The anatomy of a DQG certificate for singlet HSB with B–S at 2.6 Å, (10e, 9o)

The model geometry, chosen for the singlet, is Cs, with these bond lengths in Å: B–S 1.81; S–H 1.36. Angle: H–S–B 85°. From there B–S is set to 2.6 Å, the pieces moving rigidly. H is the Coulomb Hamiltonian of 10 electrons in the 9 natural orbitals of a ¹A′ CASSCF/cc-pVDZ solution, with 6 inner orbitals (5 a′, 1 a″) kept full. This finite model is defined by its integrals in double precision, and its lower bounds say nothing about the continuum.

Orbitals (Cs labels; main atomic weights):
1 (a′): S 3s
2 (a′): σ(S–H); S 3p 58%, H 1s 39%
3 (a″): S 3pπ
4 (a′): σ(B–S); S 3p 47%, B 2s 42%
5 (a′): σ*(B–S); B 2s 55%, S 3p 23%
6 (a′): σ*(B–S); B 2p 64%, S 3p 30%
7 (a″): B 2pπ
8 (a′): B 2p
9 (a′): σ*(S–H); H 1s 50%, S 3p 38%

The determinant Φ with occupations |222220000⟩ lies at −422.6373 hartree. E is H's lowest singlet eigenvalue, in millihartree (mEh) from there, and −E will be called the correlation energy. Which spin and symmetry blocks of the D, Q and G conditions carry the lower bound, and which squares hold its slack?

Energy bounds are rounded outwards (lower ones down, upper ones up). The gaps and percentages that follow come from the printed numbers, except the channels' shares in Φ and Ψ, which are rounded to add up to 100%.

⟨H⟩ is linear in the one- and two-electron density matrices (the moments), so its minimum under conditions that every state obeys is a lower bound, here certified in interval arithmetic. The minimizing moments are called the optimum. With annihilators a, occupations n = a†a and their total N, ⟨B†B⟩ ≥ 0 for any linear combination B of monomials aa (D), a†a† (Q) or a†a (G). The moments are spin-invariant, and obey the sum rules ⟨X(N − 10)⟩ = ⟨XS_z⟩ = 0 for X = 1 or a†a. So the 10 electrons form 15 singlet and 30 triplet pairs, and the 8 holes 10 and 18. The singlet operators are P(p,q) = (a_p↑a_q↓ + a_q↑a_p↓)/√2, P(p,p) = a_p↑a_p↓ and C(p,q) = (a†_p↑a_q↑ + a†_p↓a_q↓)/√2, and the triplets are represented by R(p,q) = a_p↑a_q↑ and M(p,q) = a†_p↑a_q↓. Each condition thus splits into a singlet and a triplet channel, which are matrices with a row for each operator.

Full CI (2,744 ¹A′ functions) gives a state Ψ with the leading weights |222220000⟩ 0.864, |222200020⟩ 0.019, |222202000⟩ 0.014, |221211100⟩ 0.013, |222022000⟩ 0.012, |222200200⟩ 0.012 and occupations 1.997, 1.972, 1.965, 1.921, 1.858, 0.110, 0.079, 0.068, 0.029. Ψ proves E ≤ −97.94 and is numerically exact, so a lower bound's gap to that is its own slack. DQG gives E ≥ −113.21 in 1.0 s, a gap of 15.27 mEh, or 16% of the correlation energy.

The multipliers found write H − L = Σ w B†B, with L the bound and w ≥ 0 in mEh, up to the sum rules and the spin average. So in Φ the squares add up to −L = 113.21 mEh. These are the largest, with the leading terms of each normalized B (all such details are uncertified).
block | terms of B that annihilate Φ | its other terms | w | ⟨B†B⟩ in Φ | product
Q singlet A′ | 0.61 P†(4,5) + 0.61 P†(5,5) + 0.39 P†(4,4) + … | 0.18 P†(8,8) + 0.16 P†(7,7) + 0.10 P†(6,6) + … | 466 | 0.070 | 32.6
G singlet A′ | 0.43 C(8,8) + 0.37 C(7,7) − 0.34 C(9,9) + … | 0.30 C(5,5) − 0.28 C(2,2) + 0.16 C(4,4) − 0.11 C(1,1) + 0.08 C(6,5) + … | 1235 | 0.021 | 25.9
G singlet A′ | 0.89 C(2,9) + 0.30 C(1,2) − 0.16 C(9,9) + … | −0.16 C(2,2) + 0.11 C(9,2) + 0.07 C(3,3) + 0.05 C(4,4) + 0.04 C(6,4) + … | 621 | 0.018 | 11.2
Q singlet A′ | 0.85 P†(1,1) + 0.25 P†(3,3) + 0.24 P†(2,2) + … | 0.07 P†(9,9) + 0.07 P†(6,6) + 0.02 P†(7,7) + 0.01 P†(6,9) + … | 588 | 0.0099 | 5.82
That is 67% of the sum.

In Ψ they add up to the gap, and the bound would be exact if every B annihilated Ψ. These are the largest there.
block | terms of B that annihilate Φ | its other terms | w | ⟨B†B⟩ in Ψ | product
G singlet A′ | 0.43 C(8,8) + 0.37 C(7,7) − 0.34 C(9,9) + … | 0.30 C(5,5) − 0.28 C(2,2) + 0.16 C(4,4) − 0.11 C(1,1) + 0.08 C(6,5) + … | 1235 | 0.0021 | 2.59
Q singlet A′ | 0.61 P†(4,5) + 0.61 P†(5,5) + 0.39 P†(4,4) + … | 0.18 P†(8,8) + 0.16 P†(7,7) + 0.10 P†(6,6) + … | 466 | 0.0055 | 2.56
G singlet A′ | 0.41 C(4,6) + 0.36 C(1,2) − 0.36 C(2,9) + … | −0.30 C(2,2) + 0.20 C(3,3) + 0.12 C(4,4) − 0.08 C(1,1) + 0.08 C(6,4) + … | 266 | 0.0036 | 0.958
G singlet A′ | 0.48 C(6,9) − 0.47 C(1,6) + 0.32 C(1,2) + … | 0.17 C(2,2) − 0.12 C(4,4) − 0.06 C(3,3) + 0.04 C(6,5) − 0.03 C(6,1) + … | 206 | 0.0040 | 0.824
That is 45% of the sum.

Each channel's share of those two sums, over all its squares before rounding, and the bound without it:
channel | rows | in Φ | in Ψ | E ≥ without it | factor on the gap
D singlet | 45 | 6% | 4% | −116.90 | ×1.24
D triplet | 36 | < 1% | < 1% | −113.21 | ×1.00
Q singlet | 45 | 41% | 28% | −139.3 | ×2.71
Q triplet | 36 | 1% | 3% | −114.85 | ×1.11
G singlet | 81 | 45% | 53% | −1541 | ×94.5
G triplet | 81 | 7% | 12% | −135.4 | ×2.45

Without the G singlet, the optimum violates G, for example on orbitals 2 [σ(S–H)], 8 [B 2p] and 9 [σ*(S–H)]. Take B₁ = n₂↑, B₂ = n₈↓ and B₃ = n₉↑.
rounded mean of | Ψ | optimum
B₁†B₁ = n₂↑ | 0.986 | 0.506
B₂†B₂ = n₈↓ | 0.034 | 0.498
B₃†B₃ = n₉↑ | 0.014 | 0.495
B₁†B₂ = n₂↑n₈↓ | 0.034 | 0.493
B₁†B₃ = n₂↑n₉↑ | 0.002 | 0.007
B₂†B₃ = n₈↓n₉↑ | 0.001 | 0.489
For B = B₁ − B₂ + B₃, the last column gives ⟨B†B⟩ = 0.506 + 0.498 + 0.495 − 2×0.493 + 2×0.007 − 2×0.489 = −0.451, against 0.968 in Ψ.

Without the Q singlet, the optimum violates Q, for example on orbital 3 [S 3pπ]. For B = a†₃↑a†₃↓, B†B = (1−n₃↑)(1−n₃↓) = 1 − n₃↑ − n₃↓ + n₃↑n₃↓ has the mean 0.003 in Ψ, but −0.013 in that optimum.

Without the G triplet, the optimum violates G, for example on orbitals 4 [σ(B–S)] and 5 [σ*(B–S)]. Take B₁ = a†₅↑a₄↓ and B₂ = a†₄↑a₅↓.
rounded mean of | Ψ | optimum
B₁†B₁ = n₄↓(1−n₅↑) = n₄↓ − n₄↓n₅↑ | 0.054 | 0.017
B₂†B₂ = (1−n₄↑)n₅↓ = n₅↓ − n₄↑n₅↓ | 0.022 | −0.001
B₁†B₂ = a†₄↓a₅↑a†₄↑a₅↓ = −a†₄↑a†₄↓a₅↓a₅↑ | −0.024 | −0.042
The last column's −0.001 for B₂ is already impossible, and the cross term makes it worse. For B = B₁ + B₂, ⟨B†B⟩ = 0.017 − 0.001 − 2×0.042 = −0.068, against 0.028 in Ψ.

Without the D singlet, the optimum violates D, for example on orbitals 5, 6 [σ*(B–S)] and 8 [B 2p]. Take B₁ = a₅↓a₅↑, B₂ = a₆↓a₆↑ and B₃ = a₈↓a₈↑.
rounded mean of | Ψ | optimum
B₁†B₁ = n₅↑n₅↓ | 0.907 | 0.893
B₂†B₂ = n₆↑n₆↓ | 0.041 | 0.041
B₃†B₃ = n₈↑n₈↓ | 0.033 | 0.039
B₁†B₂ = a†₅↑a†₅↓a₆↓a₆↑ | −0.112 | −0.116
B₁†B₃ = a†₅↑a†₅↓a₈↓a₈↑ | −0.137 | −0.195
B₂†B₃ = a†₆↑a†₆↓a₈↓a₈↑ | 0.013 | −0.041
For B = B₁ + 2B₂ + 2B₃, the last column gives ⟨B†B⟩ = 0.893 + 4×0.041 + 4×0.039 − 4×0.116 − 4×0.195 − 8×0.041 = −0.359, against 0.311 in Ψ.

Without the Q triplet, the optimum violates Q, for example on orbitals 3 [S 3pπ] and 7 [B 2pπ]. For B = a†₃↑a†₇↑, B†B = (1−n₃↑)(1−n₇↑) = 1 − n₃↑ − n₇↑ + n₃↑n₇↑ has the mean 0.001 in Ψ, but −0.005 in that optimum.

Dropping a single symmetry block of G gives these lower bounds, and factors on the gap.
symmetry | rows | singlet | triplet
A′ | 53 | −1541 (×94.5) | −135.1 (×2.43)
A″ | 28 | −115.92 (×1.18) | −113.33 (×1.01)